Certified bond orders and spin densities of an acyclic C₁₁H₁₃ non-Kekulé triradical in the Hubbard model

The molecule is C₁₁H₁₃, with the SMILES [CH2]C([CH2])=CC(=C)C([CH2])=CC=C. Its 11 carbons, numbered in that order, have one π orbital each, and the 10 bonds are 1–2–3, 4–5–6, 7–8, 9–10–11, 2–4, 5–7 and 7–9. The Hamiltonian is H = −t Σ hᵢⱼ + U Σ nᵢ↑nᵢ↓, where hᵢⱼ = Σσ (c†ᵢσ cⱼσ + h.c.) hops along a bond. Here t = 1 and U = 6, so energies are in units of t.

Consider the lowest state of this finite lattice model with 11 π electrons and total spin S = Sᶻ = 1/2, or the equal mixture if there are several. We bound its expectation values of 12 local operators X, such as h₁₀,₁₁, Sᶻ₁, n₁↑n₁↓ and S₁₀·S₁₁. A bond's order is ⟨hᵢⱼ⟩/2.

Bounds are rounded outwards (lower ones down, upper ones up, after a tiny safety margin that can shift even round values). Ratios and percentages come from the printed numbers.

The Hückel levels are ±2.157, ±1.732, ±1.314, ±0.789 and 0 (three times), so 11 free electrons leave an open shell, with three in the three orbitals at 0. A Lanczos vector of spin 1/2 over 213,444 determinants shows that the lowest doublet has ⟨H⟩ ≤ −4.0830, against −3.2220 for the best determinant found, a correlation energy of 0.8610. So that doublet's ⟨X⟩ lies between the least and greatest values over all moments that obey its ceiling on ⟨H⟩, make ⟨A†B⟩ a positive semidefinite matrix, and have ⟨A†Z⟩ = 0 for Z = Σnᵢ − 11 and the total Sᶻ − 1/2 and S⁺. They are also invariant under particle–hole conjugation and the symmetry (1↔3). A and B run over 1, cᵢσ, nᵢ, nᵢ↑nᵢ↓, cᵢ↑cᵢ↓ and the spins Sᵢ and the families below, together with adjoints, spin-rotated images and i ↔ j.

level | added | moments | ⟨H⟩ ≥ | room under the ceiling | room/correlation energy | seconds for all X
1 | nᵢ↓cᵢ↑ on the 11 atoms | 524 | −5.1392 | 1.0562 | 123% | 4.5
2 | Sᶻᵢcⱼ↑ + S⁻ᵢcⱼ↓ on the 10 bonds | 974 | −4.4798 | 0.3968 | 46% | 17
3 | Sᶻᵢcₖ↑ + S⁻ᵢcₖ↓ on the 12 pairs i, k two bonds apart | 1847 | −4.2423 | 0.1593 | 19% | 96
4 | stationarity conditions, ⟨[H, A†B]⟩ = 0, true of any eigenstate, for A and B of the form cᵢ↑ or nᵢ↓cᵢ↑ | 1976 | −4.2412 | 0.1582 | 18% | 180

Each end of each interval on ⟨X⟩ has its own verified certificate.

X | level 1 | level 2 | level 3 | level 4 | symmetry-averaged trial state
h₁₂ | [−0.07, 1.39] | [0.20, 1.20] | [0.390, 1.038] | [0.455, 0.992] | 0.760
h₂₄ | [−0.50, 1.77] | [−0.07, 1.48] | [0.208, 1.235] | [0.238, 1.191] | 0.636
h₄₅ | [−0.50, 1.79] | [−0.04, 1.52] | [0.239, 1.282] | [0.269, 1.255] | 0.709
h₅₇ | [−0.52, 1.69] | [−0.11, 1.33] | [0.127, 1.057] | [0.166, 1.004] | 0.534
h₁₀,₁₁ | [−0.46, 1.91] | [0.04, 1.64] | [0.314, 1.416] | [0.389, 1.284] | 0.931
h₁₀,₁₁ − h₅₇ | [−1.55, 1.89] | [−0.85, 1.36] | [−0.450, 1.024] | [−0.346, 0.958] | 0.397
Sᶻ₁ | [−0.25, 0.36] | [−0.25, 0.36] | [−0.243, 0.351] | [−0.242, 0.348] | 0.276
Sᶻ₂ | [−0.25, 0.50] | [−0.25, 0.41] | [−0.239, 0.258] | [−0.233, 0.244] | −0.131
n₁↑n₁↓ | [−0.001, 0.139] | [0.002, 0.089] | [0.009, 0.065] | [0.016, 0.062] | 0.031
n₂↑n₂↓ | [0.00, 0.30] | [0.017, 0.173] | [0.033, 0.134] | [0.050, 0.129] | 0.076
S₅·S₇ | [−0.74, 0.74] | [−0.60, 0.21] | [−0.442, 0.095] | [−0.440, 0.094] | −0.176
S₁₀·S₁₁ | [−0.75, 0.75] | [−0.73, 0.17] | [−0.694, −0.071] | [−0.674, −0.075] | −0.521

No level proves that bond 10–11 has a higher order than 5–7 or that the spin density on atom 2 is negative, as in the trial state. Subtracting level 4's intervals of h₁₀,₁₁ and h₅₇ would give [−0.615, 1.118], 1.33 times as wide as bounding the difference itself. Stationarity narrows the intervals by 1% for S₅·S₇ up to 22% for n₂↑n₂↓.

A worse trial state raises the ceiling. At level 3 the interval for h₅₇ then grows like this:

ceiling raised by | room | interval | width/√room
0 | 0.1593 | [0.127, 1.057] | 2.3
0.2 | 0.3593 | [−0.082, 1.290] | 2.3
0.5 | 0.6593 | [−0.302, 1.515] | 2.2
2 | 2.1593 | [−1.014, 1.954] | 2.0

From the first row to the third, the width goes as the room to the power 0.47, near the ½ expected if the least energy at fixed ⟨X⟩ is quadratic in ⟨X⟩.